Proving Temple's hypothesis for ¹A₁, ³T₂ and ¹T₂ in two electrons on charges 3/2, 1, 1, 1 and 1 (centred tetrahedron, R = 2 bohr)

Two electrons move in the continuum around fixed point charges: X(2), X(3), X(4) and X(5) form a regular tetrahedron, at a distance R from X(1) at its centre, where R = 2. In atomic units Ĥ = h₁ + h₂ + 1/r₁₂, with h = −∇²/2 − (3/2)/r_X(1) − 1/r_X(2) − 1/r_X(3) − 1/r_X(4) − 1/r_X(5). Energies omit the Coulomb energy among the centres, 4·(3/2)/2 + 6·1/3.266 ≈ 4.837. The point group is Td, with X(1) at (0, 0, 0) and X(2) at (1.15, 1.15, 1.15) and the others placed by symmetry. In each of the sectors ¹A₁ (totally symmetric), ³T₂ (transforming like z) and ¹T₂, the levels are E₀ ≤ E₁ ≤ …, with each multiplet counted once. How much repulsion must a bound on E₁ keep for Temple's inequality to bound E₀?

Bounds are rounded outwards (lower ones and ρ down, upper ones up). Gaps and widths come from the printed numbers, and the gaps are rounded up.

For a normalized ψ of K symmetrized correlated Gaussians, λ = ⟨Ĥ⟩ is an upper bound and r = (Ĥ − λ)ψ is the residual. If λ < ρ ≤ E₁, then (Ĥ − E₀)(Ĥ − ρ) ≥ 0, which gives Temple's E₀ ≥ λ − ‖r‖²/(ρ − λ). Even with half its kinetic energy, h is certified to stay above −4.7. So with T the electrons' kinetic energy and any s > 0, Ĥ + c ≥ (T + s)/2 for c = 9.4 + s/2. Dividing the product by Ĥ + c discounts the residual's short wavelengths, and gives the weighted bound E₀ ≥ λ − μ(ρ + c)/(ρ − λ) for a certified μ ≥ 2⟨r|(T + s)⁻¹|r⟩. Both norms are rounded up far enough to cover the rounding of λ.

The states of h below −0.75 are counted by the eigenvalues above 1 of its Birman–Schwinger kernel. Expanding that in 1425 Sturmians, with a bound on the rest, shows that eigenvalue number 27 is at most 0.964, so there are only 26: 4×a₁ + 5×t₂ + 2×e + t₁. Gaussian orbitals |i⟩ approximate those, and 2×t₂ + 2×a₁ + e more, marked °, allow for correlation. Bounds on their residuals prove h ≥ Σ eᵢ|i⟩⟨i| − 0.75(1 − P), where P projects on all 36. These are the main ones used below, with their radius about the centre of charge, their mean inverse distance from each kind of centre (which shows where they sit) and their e:

orbital | √⟨r²⟩ | ⟨1/r_X(1)⟩ | ⟨1/r_X(2)⟩ | e
1a₁ | 1.11 | 1.51 | 0.51 | −3.1257
1t₂ | 2.06 | 0.59 | 0.54 | −2.1079
2a₁ | 2.33 | 0.80 | 0.50 | −1.8620
2t₂ | 2.53 | 0.48 | 0.44 | −1.4529
3t₂ | 3.7 | 0.39 | 0.31 | −1.1141
3a₁ | 3.7 | 0.34 | 0.36 | −1.0731
4a₁ | 3.9 | 0.43 | 0.31 | −0.9686
4t₂ | 3.8 | 0.31 | 0.30 | −0.8986
5t₂ | 4.7 | 0.28 | 0.26 | −0.8230
6a₁° | 2.8 | 1.48 | 0.44 | −0.4433
7t₂° | 3.8 | 0.46 | 0.45 | −0.3753

Without repulsion a configuration has its bare energy, the sum of its e. A state with an electron outside P is only known to lie above −3.1257 − 0.75 = −3.8757, a ceiling on every bound from these orbitals. Bazley's projection restores part of the repulsion: by Cauchy–Schwarz, 1/r₁₂ is at least the operator that is (Q r₁₂ Q)⁻¹ on a set Q of configurations and 0 elsewhere, so that replacement lowers every level. A bound is set either by an eigenvalue of the matrix inside Q or by something left outside. Q starts from the lowest two configurations. Each later step adds the lowest one outside if that holds the bound down, and otherwise the one that gains most at that step. The first few give a certificate: with their bare energies D on a diagonal and a rounded matrix M ≥ Q r₁₂ Q, completing squares in D + M⁻¹ − x leaves as many negative ones as there are eigenvalues below x. That is done with the exact M⁻¹ and shown rounded, without terms under 0.0005, and rounding M and x can leave it a little below the table's row for the same configurations. The conclusions use each table's last row, and not these short certificates. Each table also shows how far below λ the two bounds on E₀ fall with that ρ, rounded up.

¹A₁ has 6·7/2 (a₁⊗a₁) + 7·8/2 (t₂⊗t₂) + 3·4/2 (e⊗e) + 1·2/2 (t₁⊗t₁) = 56 configurations. With K = 64 (85 s), λ = −5.425488, ‖r‖² = 0.0708, s = 2, c = 10.4 and μ = 1.97×10⁻⁵.

added to Q | its bare energy | ρ set by | ρ | ρ − λ | Temple gap | weighted gap
nothing |  | 1a₁ 2a₁ | −4.988 | 0.437488 | 0.162 | 0.000244
(1a₁)² | −3.1257 − 3.1257 = −6.2514 | 1a₁ 2a₁ | −4.988 | 0.437488 | 0.162 | 0.000244
1a₁ 2a₁ | −3.1257 − 1.8620 = −4.9877 | Q's matrix | −4.488 | 0.937488 | 0.0756 | 0.000125
1a₁ 4a₁ | −3.1257 − 0.9686 = −4.0943 | Q's matrix | −4.475 | 0.950488 | 0.0745 | 0.000123
1a₁ 6a₁° | −3.1257 − 0.4433 = −3.5690 | Q's matrix | −4.456 | 0.969488 | 0.0731 | 0.000121
(2a₁)² | −1.8620 − 1.8620 = −3.7240 | Q's matrix | −4.447 | 0.978488 | 0.0724 | 0.000120
1a₁ 3a₁ | −3.1257 − 1.0731 = −4.1988 | Q's matrix | −4.442 | 0.983488 | 0.0720 | 0.000120
all 56 |  | Q's matrix | −4.411 | 1.014488 | 0.0698 | 0.000117

Dropping the repulsion already gives ρ > λ. For the first three, with x = −4.476:

rows of M | rows of M⁻¹, to four decimals | diagonal of D + M⁻¹ − x
1.419  −0.518  −0.122 | 0.7762  0.1842  0.0493 | −0.9992
−0.518  2.314  −0.490 | 0.1842  0.4882  0.0698 | −0.0235
−0.122  −0.490  3.750 | 0.0493  0.0698  0.2774 | 0.6591

The quadratic form is about −0.999(v₁ − 0.184v₂ − 0.049v₃)² + 0.662(v₃ + 0.119v₂)² + 0.0010v₂². Outside Q nothing is below (1t₂)² at −4.2158, so E₁ ≥ −4.476, against the table's −4.475.

³T₂ has 6·7 (a₁⊗t₂) + 7·6/2 (t₂⊗t₂) + 7·3 (t₂⊗e) + 7·1 (t₂⊗t₁) + 3·1 (e⊗t₁) = 94 configurations. With K = 128 (110 s), λ = −4.767480, ‖r‖² = 0.0353, s = 2, c = 10.4 and μ = 1.07×10⁻⁵.

added to Q | its bare energy | ρ set by | ρ | ρ − λ | Temple gap | weighted gap
nothing |  | 1a₁ 2t₂ | −4.579 | 0.188480 | 0.188 | 0.000331
1a₁ 1t₂ | −3.1257 − 2.1079 = −5.2336 | 1a₁ 2t₂ | −4.579 | 0.188480 | 0.188 | 0.000331
1a₁ 2t₂ | −3.1257 − 1.4529 = −4.5786 | 1a₁ 3t₂ | −4.240 | 0.527480 | 0.0670 | 0.000125
1a₁ 3t₂ | −3.1257 − 1.1141 = −4.2398 | Q's matrix | −4.196 | 0.571480 | 0.0618 | 0.000117
1a₁ 5t₂ | −3.1257 − 0.8230 = −3.9487 | Q's matrix | −4.190 | 0.577480 | 0.0612 | 0.000116
1a₁ 7t₂° | −3.1257 − 0.3753 = −3.5010 | Q's matrix | −4.185 | 0.582480 | 0.0607 | 0.000115
2a₁ 2t₂ | −1.8620 − 1.4529 = −3.3149 | Q's matrix | −4.184 | 0.583480 | 0.0605 | 0.000114
all 94 |  | Q's matrix | −4.173 | 0.594480 | 0.0594 | 0.000113

Dropping the repulsion already gives ρ > λ. For the first three, with x = −4.199:

rows of M | rows of M⁻¹, to four decimals | diagonal of D + M⁻¹ − x
2.36  −0.09  −0.44 | 0.4343  0.0177  0.0533 | −0.6003
−0.09  2.63  −0.14 | 0.0177  0.3817  0.0169 | 0.0021
−0.44  −0.14  3.63 | 0.0533  0.0169  0.2826 | 0.2418

The quadratic form is about −0.600(v₁ − 0.029v₂ − 0.089v₃)² + 0.247(v₃ + 0.075v₂)² + 0.0013v₂². Outside Q nothing is below 1a₁ 4t₂ at −4.0243, so E₁ ≥ −4.199, against the table's −4.196.

¹T₂ has 6·7 (a₁⊗t₂) + 7·8/2 (t₂⊗t₂) + 7·3 (t₂⊗e) + 7·1 (t₂⊗t₁) + 3·1 (e⊗t₁) + 1·2/2 (t₁⊗t₁) = 102 configurations. With K = 128 (120 s), λ = −4.676445, ‖r‖² = 0.0379, s = 2, c = 10.4 and μ = 1.35×10⁻⁵.

added to Q | its bare energy | ρ set by | ρ | ρ − λ | Temple gap | weighted gap
nothing |  | 1a₁ 2t₂ | −4.579 | 0.097445 | 0.389 | 0.000807
1a₁ 1t₂ | −3.1257 − 2.1079 = −5.2336 | 1a₁ 2t₂ | −4.579 | 0.097445 | 0.389 | 0.000807
1a₁ 2t₂ | −3.1257 − 1.4529 = −4.5786 | 1a₁ 3t₂ | −4.240 | 0.436445 | 0.0869 | 0.000191
1a₁ 3t₂ | −3.1257 − 1.1141 = −4.2398 | (1t₂)² | −4.216 | 0.460445 | 0.0824 | 0.000182
(1t₂)² | −2.1079 − 2.1079 = −4.2158 | Q's matrix | −4.184 | 0.492445 | 0.0770 | 0.000171
1a₁ 5t₂ | −3.1257 − 0.8230 = −3.9487 | Q's matrix | −4.178 | 0.498445 | 0.0761 | 0.000169
1a₁ 7t₂° | −3.1257 − 0.3753 = −3.5010 | Q's matrix | −4.172 | 0.504445 | 0.0752 | 0.000167
all 102 |  | Q's matrix | −4.161 | 0.515445 | 0.0736 | 0.000164

Dropping the repulsion already gives ρ > λ. For the first three, with x = −4.186:

rows of M | rows of M⁻¹, to four decimals | diagonal of D + M⁻¹ − x
2.03  −0.19  −0.54 | 0.5180  0.0436  0.0800 | −0.5296
−0.19  2.57  −0.17 | 0.0436  0.3940  0.0252 | 0.0014
−0.54  −0.17  3.59 | 0.0800  0.0252  0.2918 | 0.2380

The quadratic form is about −0.530(v₁ − 0.082v₂ − 0.151v₃)² + 0.250(v₃ + 0.127v₂)² + 0.0009v₂². Outside Q nothing is below (1t₂)² at −4.2158, so E₁ ≥ −4.2158.

Below, E₀ is enclosed by λ and the smallest gap. Separate Ritz calculations bound E₁ from above. The width of E₀'s enclosure is given relative to the ionization energy (the ion's ground energy, from a separate trial function, less this level's upper bound: −3.126 + 5.425 = 2.299 for ¹A₁, −3.126 + 4.767 = 1.641 for ³T₂, −3.126 + 4.676 = 1.550 for ¹T₂).

sector | leading configurations of E₀ → E₁ (uncertified) | E₀ | width | E₁ | E₁ − E₀
¹A₁ | (1a₁)² (92%) → 1a₁ 2a₁ (83%) | [−5.425605, −5.425488] | 0.0051% | [−4.411, −4.362] | [1.014, 1.064]
³T₂ | 1a₁ 1t₂ (98%) → 1a₁ 2t₂ (95%) | [−4.767593, −4.767480] | 0.0069% | [−4.173, −4.161] | [0.594, 0.607]
¹T₂ | 1a₁ 1t₂ (94%) → 1a₁ 2t₂ (89%) | [−4.676609, −4.676445] | 0.011% | [−4.161, −4.146] | [0.515, 0.531]

The second Ritz value of ψ's Gaussians, −4.324 in ¹A₁, −4.121 in ³T₂ and −4.065 in ¹T₂, is above E₁ and would be a false ρ. The lowest triplet is ³T₂, as the same methods give ³A₁ ≥ −4.5500, ³E ≥ −4.0651 and at least −3.8757 in every other sector.